A Delsarte–Yudin test of the harmonic frame {0, 1, 2, 4, 6} modulo 8 as a ground state of exp(−2r²) on ℂP⁴

N = 8 pure states of a system with 5 levels act as classical particles. Unit vectors x and y have the distance r = √(1 − |⟨x,y⟩|²). The energy E sums exp(−2r²) over all 28 pairs, and E₀ is its minimum. The candidate is the states with amplitudes ω^(ja)/√5, where ω = exp(2πi/8), a runs over 0, 1, 2, 4, 6, and j = 0, …, 7.

Bounds are rounded outwards (lower ones down, upper ones up). Unlike other decimals, differences from a bound (also as percentages) use its printed value.

Among the a, the differences 1, 2, …, 4 modulo 8 occur 2, 4, 2, 4 times. So |Σ ω^(ja)|² = 1, 1, 1, 9 for j = 1, …, 4, and dividing by 25 gives the squared overlaps.

With t = |⟨x,y⟩|², a pair has f(t) = exp(2t − 2). The zonal polynomials of ℂP⁴ are P₁ = (5t − 1)/4, P₂ = (21t² − 12t + 1)/10, P₃ = (84t³ − 84t² + 21t − 1)/20, … Decimals are calculated from unrounded values, and then rounded.
t | partners n | f | P₁ | P₂ | P₃
1/25 | 6 | 0.146607 | −1/5 | 173/3125 | −1129/78125
9/25 | 1 | 0.278037 | 1/5 | −187/3125 | −1591/78125
So E/N = ½ Σ n f = 0.57884. The candidate's structure factors S_k = 1 + Σ n P_k are S₁ = 0, S₂ = 3976/3125, S₃ = 13952/15625, so it's a 1-design. Any configuration's S_k are sums of squares, and for h = Σ c_k P_k,
2E/N = 8c₀ − h(1) + Σ n (f − h) + Σ_(k≥1) c_k S_k.
A bound needs h ≤ f and c₁, c₂, … ≥ 0.

Interpolating f at its own 1/25, 1/25, 9/25, 9/25 gives Newton coefficients 0.146607, 0.293214, 0.367206, 0.271962, and h = 0.214003 + 0.400779 P₁ + 0.247383 P₂ + 0.0647529 P₃. It proves E₀/N ≥ 0.3925, and misses the candidate by (c₂S₂ + c₃S₃)/2 ≈ 0.186.

With S₁ = 0 the 7 partners have the mean t = 3/35, so Jensen's inequality suggests a tangent there. At t = 3/35, f = 0.160643 and f′ = 0.321286, so the tangent is h = 0.197361 + 0.257029 P₁. The slack f − h = (t − 3/35)² f⁽²⁾(ξ)/2 is nonnegative, like every derivative of f. Hence E₀/N ≥ (8c₀ − h(1))/2 ≈ (8 × 0.197361 − 0.45439)/2, and
0.5622 ≤ E₀/N ≤ 0.5789.

These bounds differ by 0.0167, which is 9.8% of the 0.171 saved over random positions. Of the slack, 11.8% comes from t = 1/25 and 88.2% from t = 9/25. The candidate is not a ground state: numerical descent reaches a verified E/N ≤ 0.5626, which is below the candidate's E/N by 0.0162, or 97% of the gap. So 0.5622 ≤ E₀/N ≤ 0.5626.